Two qubits with XX coupling, and one mode with transverse coupling

With Pauli matrices X, Y, Z and an untruncated oscillator a, in units of a's quantum,
H = Z₁ + 2Z₂ − 0.25X₁X₂ + a†a + 0.6X₂(a + a†).
Bound the ground energy E from below, by sums of squares and by constraints on the ground state's moments.

Bounds are rounded outwards (lower ones down, upper ones up). Gaps and percentages come from the printed numbers, unless stated otherwise.

H is real and commutes with Z₁Z₂(−1)^(a†a). A Ritz state with up to 6 quanta gives E ≤ −3.08781243, which is S ≈ 0.0774 below the uncoupled level at −3.0104. Dropping the square A†A with A = 0.6X₂ + a leaves −0.36 + Z₁ + 2Z₂ − 0.25X₁X₂, so E ≥ −3.3704, a gap of 3.7 S.

Any other squares A†A may be dropped too, if what remains acts on the qubits alone. Letting A combine a, a† and qubit operators of the same symmetry gives −3.0901, closing 99% of that gap. Further terms in A, the best pair first, with the runners-up in brackets:
Z₁Z₂a and Z₁Z₂a†: −3.08794, 99.95% closed (in their place, the pair with Z₂a would reach about −3.08797 and that with Y₁Y₂a −3.08934).

Pruned and rounded, such a certificate is H = R + Σ Qᵢⱼvᵢ†vⱼ, with Q positive semidefinite and given by its lower triangle:
v = (X₂, iY₂, iZ₁Y₂, a, a†),
Q = [1.034; −0.436, 0.188; 0.546, −0.234, 0.294; 0.364, −0.105, 0.131, 0.937; 0.236, −0.105, 0.131, 0, 0.063].
Expanding reproduces H's terms with oscillators, here up to adjoints:
X₂a: 0.364 + 0.236 = 0.6
a†a: 0.937 + 0.063 = 1
iY₂a: 0.105 − 0.105 = 0
iZ₁Y₂a: −0.131 + 0.131 = 0
What remains is R = −1.579 + 1.468Z₁ + 1.128Z₂ − 0.25X₁X₂ + 1.092Z₁Z₂, whose lowest eigenvalue gives E ≥ −3.096. This short version closes 97% of the first gap.

Allowing every A that is linear in the oscillator is the same as minimizing ⟨H⟩ over moments of degree 2 with all ⟨A†A⟩ ≥ 0, and gives −3.08792. An eigenstate also has ⟨[H, O]⟩ = 0, which that optimum violates. Of the most violated cases, these four gain most, with shares from unrounded bounds:
[H, X₁X₂a²] = −1.2X₁a − 2X₁X₂a² + 4iX₁Y₂a² + 2iY₁X₂a² has the mean 0.017. Imposed alone, it closes 48% of what is left.
[H, iY₁X₂a²] = −1.2iY₁a + 0.5Z₁a² + 2X₁X₂a² − 2iY₁X₂a² − 4Y₁Y₂a² has the mean −0.015. Imposed alone, it closes 44% of what is left.
[H, iY₁X₂a†a] = 0.6i(Y₁a − Y₁a†) + 0.5Z₁a†a + 2X₁X₂a†a − 4Y₁Y₂a†a has the mean −0.0027. Imposed alone, it closes 39% of what is left.
[H, X₁Z₂a] = −0.6iX₁Y₂ + 0.5iY₂a − X₁Z₂a + 2iY₁Z₂a − 1.2i(X₁Y₂a² + X₁Y₂a†a) has the mean −0.0023. Imposed alone, it closes 1.7% of what is left.
A ground state has ⟨O†[H, O]⟩ ≥ 0 as well, since O cannot lower its energy. One case limits the fourth moment:
O = a²: ⟨1.2X₂a†²a + 2a†²a²⟩ ≤ 0.

In the table O runs over the products whose commutator fits the degree, and ⟨Oᵢ†[H, Oⱼ]⟩ is a positive matrix.
constraints | moments | lower bound | gap/S | time
degree 2: squares | 27 | −3.08792 | 0.0014 | 10 ms
and [H, O] | 27 | −3.087825 | 1.6e-4 | 20 ms
and O†[H, O] | 27 | −3.08781245* | 2.6e-7 | 40 ms
degree 4: squares alone | 65 | −3.08792 | 0.0014 | 30 ms
and O†[H, O] for O = a² | 65 | −3.08781262 | 2.5e-6 | 30 ms
and [H, O] | 65 | −3.08781248 | 6.5e-7 | 40 ms
and O†[H, O] | 65 | −3.08781245* | 2.6e-7 | 70 ms
*Proved, but the solver was too inaccurate to tell whether these constraints give more.
Squares of degree 4 alone gain nothing, as their quartic terms cannot cancel. The solver's residuals are bounded with the ground state's ‖aᵏψ‖ ≤ 0.6ᵏ, which follows from taking those powers for O. Maximizing ⟨H⟩ under the last row's constraints gives E ≤ −3.0878124 with no trial state.

With ⟨H⟩ held below the Ritz bound, the sixth row encloses these moments of the equal mixture of ground states:
moment | first row's optimum (uncertified) | proved
⟨Z₁⟩ | −0.996 | [−0.9956, −0.9955]
⟨Z₂⟩ | −0.964 | [−0.9640, −0.9639]
⟨X₁X₂⟩ | 0.090 | [0.0896, 0.0897]
⟨X₂a⟩ | −0.138 | [−0.1377, −0.1376]
⟨a²⟩ | 0.083 | [0.0825, 0.0826]
⟨a†a⟩ | 0.024 | [0.0232, 0.0233]